Smearing bounds for an electron gas in four bands

Point charges Z fill space on a rigid background of charge density −3/(4πr_s³), with Coulomb forces, in Hartree units. We bound the ground-state energy per particle, ε, at r_s = 0.3, 0.6, 6 and 50.

Species | Fixed share | Z | Principal masses | Statistics
A | 0.1 | 1 | 1 | Fermi, two flavours
B | 0.1 | 1 | 4 | Fermi, two flavours
C | 0.6 | 1 | 5, 5, 10 | Fermi, two flavours
D | 0.2 | 1 | 8 | Fermi, eight flavours

Bounds are rounded outwards (lower ones down, upper ones up), and each species' trial energy is rounded up. Gaps come from the printed numbers.

Following Lieb and Narnhofer, smear each charge over a radius R, with a share Q(y) of it within yR. By Newton's theorem that lowers the repulsion, and with the self-energies Z²α/R added the electrostatic energy is positive. Here α = (1 + ∫₀¹Q²/y² dy)/2. The background costs ZβR²/(2r_s³) more, with β = ∫₀¹y² dQ. The best R = r_s∛(Zα/β) bounds the potential energy by −cZ^(5/3)/r_s, where c = (3/2)∛(α²β).

(a) The density ∝ y(1 + 5y³)(1 − y) has Q = (70/39)y⁴ − (56/39)y⁵ + (200/39)y⁷ − (175/39)y⁸, so Q²/y² = (4900/1521)y⁶ − (7840/1521)y⁷ + (3136/1521)y⁸ + (28000/1521)y⁹ − (46900/1521)y¹⁰ + (19600/1521)y¹¹ + (40000/1521)y¹² − (70000/1521)y¹³ + (30625/1521)y¹⁴. Then 2α = 1 + 700/1521 − 980/1521 + 3136/13689 + 2800/1521 − 46900/16731 + 4900/4563 + 40000/19773 − 5000/1521 + 6125/4563 = 2416640/1957527, and β = 140/117 − 40/39 + 1400/351 − 140/39 = 200/351. So ∛(α/β) = 1.027 and c ≤ 0.9016.

(b) The density ∝ y²(1 + y) has Q = (6/11)y⁵ + (5/11)y⁶, so Q²/y² = (36/121)y⁸ + (60/121)y⁹ + (25/121)y¹⁰. Then 2α = 1 + 4/121 + 6/121 + 25/1331 = 1466/1331, and β = 30/77 + 15/44 = 225/308. So ∛(α/β) = 0.9101 and c ≤ 0.9077.

(c) The density ∝ (1 + y²)(1 − y³)/y² has Q = (12/11)y + (4/11)y³ − (3/11)y⁴ − (2/11)y⁶, so Q²/y² = 144/121 + (96/121)y² − (72/121)y³ + (16/121)y⁴ − (72/121)y⁵ + (9/121)y⁶ − (16/121)y⁷ + (12/121)y⁸ + (4/121)y¹⁰. Then 2α = 1 + 144/121 + 32/121 − 18/121 + 16/605 − 12/121 + 9/847 − 2/121 + 4/363 + 4/1331 = 313216/139755, and β = 4/11 + 12/55 − 2/11 − 3/22 = 29/110. So ∛(α/β) = 1.620 and c ≤ 1.0377.

The uniform ball has α = β = 3/5 and c = 9/10, the best of these. Ideal Fermi seas, with the masses' geometric mean, bound the kinetic energy by (0.1 × 0.23805 + 0.1 × 0.059514 + 0.6 × 0.12478 + 0.2 × 0.018746)/r_s² = 0.10837/r_s². From above, fermions take the best of a Fermi sea, a polarized one and a polarized determinant of Gaussians on a bcc lattice. The species are either mixed but independent, or apart in neutral domains, and the table has each one's energy per particle.

r_s | 0.3 | 0.6 | 6 | 50
ε ≥, (a) | −1.802 | −1.202 | −0.1473 | −0.01799
ε ≥, (b) | −1.822 | −1.212 | −0.1483 | −0.01812
ε ≥, (c) | −2.255 | −1.429 | −0.1700 | −0.02072
ε ≥, uniform balls | −1.796 | −1.199 | −0.1470 | −0.01796
A mixed | 1.937 (sea) | 0.307 (sea) | −0.0371 (crystal) | −0.00697 (crystal)
B mixed | −0.047 (sea) | −0.189 (sea) | −0.0531 (crystal) | −0.00764 (crystal)
C mixed | 0.112 (sea) | −0.290 (sea) | −0.0936 (crystal) | −0.01377 (crystal)
D mixed | −0.354 (sea) | −0.364 (crystal) | −0.0711 (crystal) | −0.00980 (crystal)
ε ≤, mixed | 0.186 | −0.235 | −0.0794 | −0.01168
A apart | 10.751 (sea) | 2.306 (sea) | −0.0474 (polarized) | −0.01366 (crystal)
B apart | 1.543 (sea) | 0.004 (sea) | −0.0983 (crystal) | −0.01579 (crystal)
C apart | 0.438 (sea) | −0.268 (sea) | −0.1075 (crystal) | −0.01617 (crystal)
D apart | −0.353 (sea) | −0.353 (polarized) | −0.1131 (crystal) | −0.01641 (crystal)
ε ≤, apart | 1.422 | −0.0004 | −0.1016 | −0.01592
best gap/(0.9/r_s) | 66% | 64% | 30% | 11%